Sharing the kinetic energy among the terms of the potential −1/r^(3/2) + 2r^(3/2) + r⁴

In the continuum in three dimensions, H = −∇² + V(r) (ħ = 1, mass ½), with V(r) = −1/r^(3/2) + 2r^(3/2) + r⁴. Bound the lowest level E for ℓ = 0, ℓ = 2 and ℓ = 4 by splitting H into three one-term problems. Errors, in brackets, are relative to the kinetic energy.

Bounds are rounded outwards (lower ones down, upper ones up), and the scaled levels ε are rounded down. Errors come from the printed numbers.

Give each term a share x of T = −∇². The lowest level of a sum is at least the sum of the lowest levels, which by scaling are ε/x³ for −1/r^(3/2), 2^(4/7) x^(3/7) ε for 2r^(3/2) and x^(2/3) ε for r⁴. Each ε is the level for coefficients of unit size. It depends on λ, where the centrifugal term is (λ² − ¼)/r². Validated node counts bound ε from below. The best shares make ⟨T⟩ equal in the pieces' own ground states. Next, λ²/r² can have its own shares y, so that a piece's kinetic part is proportional to x(−d²/dr² − 1/(4r²)) + yλ²/r², and its own λ is λ√(y/x). The best y make the pieces agree on ⟨1/r²⟩ too. Moments are uncertified, as is a piece's slack, which is its energy in the true state minus its lowest level. Errors are measured from the middle of the true level's interval.

For ℓ = 0, λ = 0.5, and the true level has 2.535 < E < 2.536, ⟨T⟩ ≈ 4.79 and ⟨1/r²⟩ ≈ 9.13. With ε = −0.29863, 2.70809 and 3.79967, equal shares give −8.063 + 2.513 + 1.827, or E ≥ −3.73 (131%), and ⟨T⟩ ≈ 72.6, 3.23 and 3.65. Shares 0.663, 0.176 and 0.161 give −1.025 + 1.911 + 1.125, or E ≥ 2.01 (11%), with ⟨T⟩ ≈ 4.64, 4.65 and 4.66, and ⟨1/r²⟩ ≈ 11.2, 6.43 and 5.62. With both kinds of share:
term | x | y | own λ | ε | level | ⟨1/r²⟩ | share of slack
−1/r^(3/2) | 0.4 | 0.8681 | 0.73659 | −0.0664974 | −1.039 | 9.88 | 60%
2r^(3/2) | 0.28 | 0.0734 | 0.25600 | 2.31189 | 1.991 | 9.88 | 9%
r⁴ | 0.32 | 0.0585 | 0.21378 | 2.94813 | 1.379 | 9.88 | 31%
This sums to E ≥ 2.33 (4.3%), so y removes 61% of the error. The radial function exp(−½(r/b)²) has ⟨H⟩ ≈ 1.5/b² − 1.38273/b^(3/2) + 2.55691b^(3/2) + 3.75b⁴. At b = 0.604 that is 4.112 − 2.946 + 1.200 + 0.499, so E ≤ 2.87 (7.0%). The radial function exp(−½(r/b)^1.4) has ⟨H⟩ ≈ 0.716131/b² − 0.901258/b^(3/2) + 4.60005b^(3/2) + 22.4494b⁴. At b = 0.392 that is 4.660 − 3.672 + 1.129 + 0.530, so E ≤ 2.65 (2.4%).

For ℓ = 2, λ = 2.5, and the true level has 12.76209 < E < 12.76210, ⟨T⟩ ≈ 8.24 and ⟨1/r²⟩ ≈ 0.924. With ε = −0.000197046, 5.70515 and 10.8424, equal shares give −0.005 + 5.294 + 5.212, or E ≥ 10.50 (27%), and ⟨T⟩ ≈ 0.0479, 6.81 and 10.4. Shares 0.092, 0.238 and 0.67 give −0.253 + 4.583 + 8.302, or E ≥ 12.63 (1.6%), with ⟨T⟩ ≈ 8.25, 8.25 and 8.26, and ⟨1/r²⟩ ≈ 1.16, 0.959 and 0.895. With both kinds of share:
term | x | y | own λ | ε | level | ⟨1/r²⟩
−1/r^(3/2) | 0.012 | 0.113 | 7.6716 | −0.000000395252 | −0.22873 | 0.929
2r^(3/2) | 0.2 | 0.256 | 2.8284 | 6.16892 | 4.59905 | 0.925
r⁴ | 0.788 | 0.631 | 2.2371 | 9.82474 | 8.38182 | 0.925
This sums to E ≥ 12.7521 (0.12%), so y removes 92% of the error. The radial function r² exp(−½(r/b)^2.2) has ⟨H⟩ ≈ 4.34032/b² − 0.558432/b^(3/2) + 4.2588b^(3/2) + 10.08197b⁴. At b = 0.726 that is 8.23471 − 0.90275 + 2.63446 + 2.80086, so E ≤ 12.7673 (0.063%).

For ℓ = 4, λ = 4.5, and the true level has 22.33320 < E < 22.33321, ⟨T⟩ ≈ 14.0 and ⟨1/r²⟩ ≈ 0.552. With ε = −0.00000809249, 8.45069 and 19.3012, equal shares give −0.0002 + 7.84 + 9.28, or E ≥ 17.1 (37%), and ⟨T⟩ ≈ 0.00197, 10.1 and 18.6. Shares 0.0363, 0.188 and 0.7757 give −0.1692 + 6.1353 + 16.2947, or E ≥ 22.260 (0.52%), with ⟨T⟩ ≈ 14.0, 14.0 and 14.0, and ⟨1/r²⟩ ≈ 0.641, 0.571 and 0.546. With both kinds of share:
term | x | y | own λ | ε | level | ⟨1/r²⟩
−1/r^(3/2) | 0.004 | 0.0412 | 14.442 | −0.0000000100568 | −0.157138 | 0.552
2r^(3/2) | 0.14 | 0.201 | 5.3920 | 9.62558 | 6.158840 | 0.552
r⁴ | 0.856 | 0.7578 | 4.2340 | 18.11 | 16.326796 | 0.553
This sums to E ≥ 22.3284 (0.034%), so y removes 93% of the error. The radial function r⁴ exp(−½(r/b)^2.3) has ⟨H⟩ ≈ 7.87265/b² − 0.407397/b^(3/2) + 5.42145b^(3/2) + 17.21232b⁴. At b = 0.75 that is 13.99582 − 0.62723 + 3.52134 + 5.44609, so E ≤ 22.3361 (0.021%).